Order of two Bloch levels at Γ in a rectangular lattice with plane group pg

A particle in the infinite continuum has H = −∇² + V, with

V = −1.5 C₁ − 1.5 C₂ + 1.5 C₃
C₁ = sin x sin y
C₂ = sin x cos y
C₃ = sin 2x cos y

The coordinates are the phases bᵢ·r of the cell's reciprocal basis, so ∇² = ∂x² + 1.5∂y², with energies in units of ħ²b₁²/2m. Reciprocal vectors G = (h, j) have integer entries, and |G|² = h² + 1.5j².

At Bloch vector k = (0, 0), sector A is even under (x, y) → (−x, y + π). Sector B is odd under (−x, y + π). Bound their lowest levels, E_A and E_B, and Δ = E_B − E_A.

Bounds are rounded outwards (lower ones down, upper ones up). Percentages and bounds on Δ come from the printed numbers.

Term by term V ≥ −(1.5×1 + 1.5×1 + 1.5×1) = −4.5, and subdividing the cell proves V ≥ v = −2.92.

Sector A has symmetrized waves of kinetic energy 0, 1, 2.5, …, of which eleven are needed.

function | kinetic energy t | mean square
f₁ = 1 | 0 | 1
f₂ = sin x sin y | 2.5 | 1/4
f₃ = sin x cos y | 2.5 | 1/4
f₄ = cos 2x | 4 | 1/2
f₅ = sin 2x cos y | 5.5 | 1/4
f₆ = cos 2y | 6 | 1/2
f₇ = sin 2y | 6 | 1/2
f₈ = cos x sin 2y | 7 | 1/4
f₉ = cos 2x cos 2y | 10 | 1/4
f₁₀ = cos 2x sin 2y | 10 | 1/4
f₁₁ = cos 3x sin 2y | 15 | 1/4

C₁f₁ = f₂
C₂f₁ = f₃
C₃f₁ = f₅
Vf₁ = −1.5 f₂ − 1.5 f₃ + 1.5 f₅
C₁f₂ = (1/4) f₁ − (1/4) f₄ − (1/4) f₆ + (1/4) f₉
C₂f₂ = (1/4) f₇ − (1/4) f₁₀
C₃f₂ = (1/4) f₈ − (1/4) f₁₁
Vf₂ = −0.375 f₁ + 0.375 f₄ + 0.375 f₆ − 0.375 f₇ + 0.375 f₈ − 0.375 f₉ + 0.375 f₁₀ − 0.375 f₁₁

So f₁ has energy θ = 0, and squared couplings (after normalization) w₂ = 1.5²/4 = 0.5625, w₃ = 1.5²/4 = 0.5625 and w₅ = 1.5²/4 = 0.5625. Orthogonal to f₁ and f₂, H ≥ t + v ≥ 1 − 2.92 = −1.92. So E = −1.93 is a lower bound if the Schur complement of H − E on f₁ and f₂ is nonnegative. Each other function lowers that by at most the product of its couplings over t + v − E, which leaves [[a, b], [b, c]], with
a = 1.93 − 0.5625/1.51 − 0.5625/4.51 ≥ 1.432
c = 1.1075 − 0.0703125/3.01 − 0.140625/5.01 − (9/256)/6.01 − 0.0703125/9.01 − (9/256)/14.01 ≥ 1.039
b = −0.375
As a > 0 and ac ≥ b², E_A ≥ −1.93. From above, f₁ + u f₂ has energy (−0.75 u + 0.625 u²)/(1 + 0.25 u²), and u = 0.55 gives E_A ≤ −0.20.

Sector B starts at t = 1, 1.5, 1.5, …, of which eleven are needed.

function | t | mean square
g₁ = sin x | 1 | 1/2
g₂ = cos y | 1.5 | 1/2
g₃ = sin y | 1.5 | 1/2
g₄ = cos x cos y | 2.5 | 1/4
g₅ = sin 2x | 4 | 1/2
g₆ = cos 2x cos y | 5.5 | 1/4
g₇ = cos 2x sin y | 5.5 | 1/4
g₈ = sin x sin 2y | 7 | 1/4
g₉ = sin x cos 2y | 7 | 1/4
g₁₀ = sin 2x cos 2y | 10 | 1/4
g₁₁ = cos 3x cos y | 10.5 | 1/4

C₁g₁ = (1/2) g₃ − (1/2) g₇
C₂g₁ = (1/2) g₂ − (1/2) g₆
C₃g₁ = (1/2) g₄ − (1/2) g₁₁
Vg₁ = −0.75 g₂ − 0.75 g₃ + 0.75 g₄ + 0.75 g₆ + 0.75 g₇ − 0.75 g₁₁
C₁g₂ = (1/2) g₈
C₂g₂ = (1/2) g₁ + (1/2) g₉
C₃g₂ = (1/2) g₅ + (1/2) g₁₀
Vg₂ = −0.75 g₁ + 0.75 g₅ − 0.75 g₈ − 0.75 g₉ + 0.75 g₁₀

Here θ = 1, and w₂ = 0.75² = 0.5625, w₃ = 0.75² = 0.5625, w₄ = 0.75²/2 = 0.28125, w₆ = 0.75²/2 = 0.28125, w₇ = 0.75²/2 = 0.28125 and w₁₁ = 0.75²/2 = 0.28125. Keeping g₁ and g₂, with E = −1.69 below 1.5 − 2.92:
a = 2.69 − 0.5625/0.27 − 0.28125/1.27 − 0.5625/4.27 − 0.28125/9.27 ≥ 0.223
c = 3.19 − 0.5625/2.77 − 0.5625/5.77 − 0.28125/8.77 ≥ 2.857
b = −0.75
As a > 0 and ac ≥ b², E_B ≥ −1.69. From above, g₁ + u g₂ has energy (1 − 1.5 u + 1.5 u²)/(1 + u²), and u = 0.72 gives E_B ≤ 0.46.

So far −1.49 ≤ Δ ≤ 2.39, which leaves the order open. Now let P project on a sector's n functions of least kinetic energy, listed above or not. Ritz's upper bound ignores the rest. Schur's lower bound keeps the couplings to them, but lowers V to −2.92 among them. Aronszajn's lowers W = V + 2.92 ≥ 0 to WP(PWP)⁻¹PW, and also bounds the second level, which Temple's inequality needs.

sector | n | Ritz (upper) | Schur | Aronszajn | Temple | (upper − best lower)/splitting | time
A | 1 | 0.00 | −1.93 | −1.93 | no bound | 435% | 2 ms
A | 4 | −0.40 | −0.67 | −0.63 | −1.17 | 52% | 2 ms
A | 9 | −0.526 | −0.554 | −0.551 | −0.671 | 5.6% | 2 ms
A | 20 | −0.54452 | −0.54542 | −0.54538 | −0.55529 | 0.19% | 2 ms
A | 44 | −0.5452797 | −0.5452815 | −0.5452815 | −0.5453274 | 0.00041% | 4 ms
B | 1 | 1.00 | −1.87 | −1.49 | no bound | 561% | 2 ms
B | 3 | 0.17 | −0.73 | −0.61 | no bound | 176% | 3 ms
B | 8 | −0.02 | −0.14 | −0.13 | −0.59 | 25% | 2 ms
B | 19 | −0.1000 | −0.1019 | −0.1019 | −0.1206 | 0.43% | 3 ms
B | 43 | −0.1015986 | −0.1016000 | −0.1016000 | −0.1016333 | 0.00032% | 5 ms

Hence 0.4436797 ≤ Δ ≤ 0.4436829, and A is lower. Among all the levels at this k (uncertified), E_A is band 1 and E_B is band 2.

First-order perturbation theory gives Δ = 1. Second order gives 0 − 1.125/2.5 − 0.5625/5.5 ≈ −0.5523 for A, which is provably too low, by about 1.6% of |Δ|. For B it gives 1 − 1.125/0.5 − 0.28125/1.5 − 0.5625/4.5 − 0.28125/9.5 ≈ −1.5921, which is provably too low, by about 336% of |Δ|.

Against E_B ≈ −0.1016, at n = 8 the Ritz value, −0.0208, is 0.0808 too high and the Schur bound, −0.1397, is 0.0381 too low. The omitted part of the state has mean kinetic energy 8.5 and mean potential −0.5 (uncertified), where the bound assumes −2.92. Giving every omitted function the least of their kinetic energies, 7, makes the Schur bound −0.1822, which multiplies its error by 2.1. Using the floor −4.5 instead makes the Schur bound −0.1939, which multiplies its error by 2.4.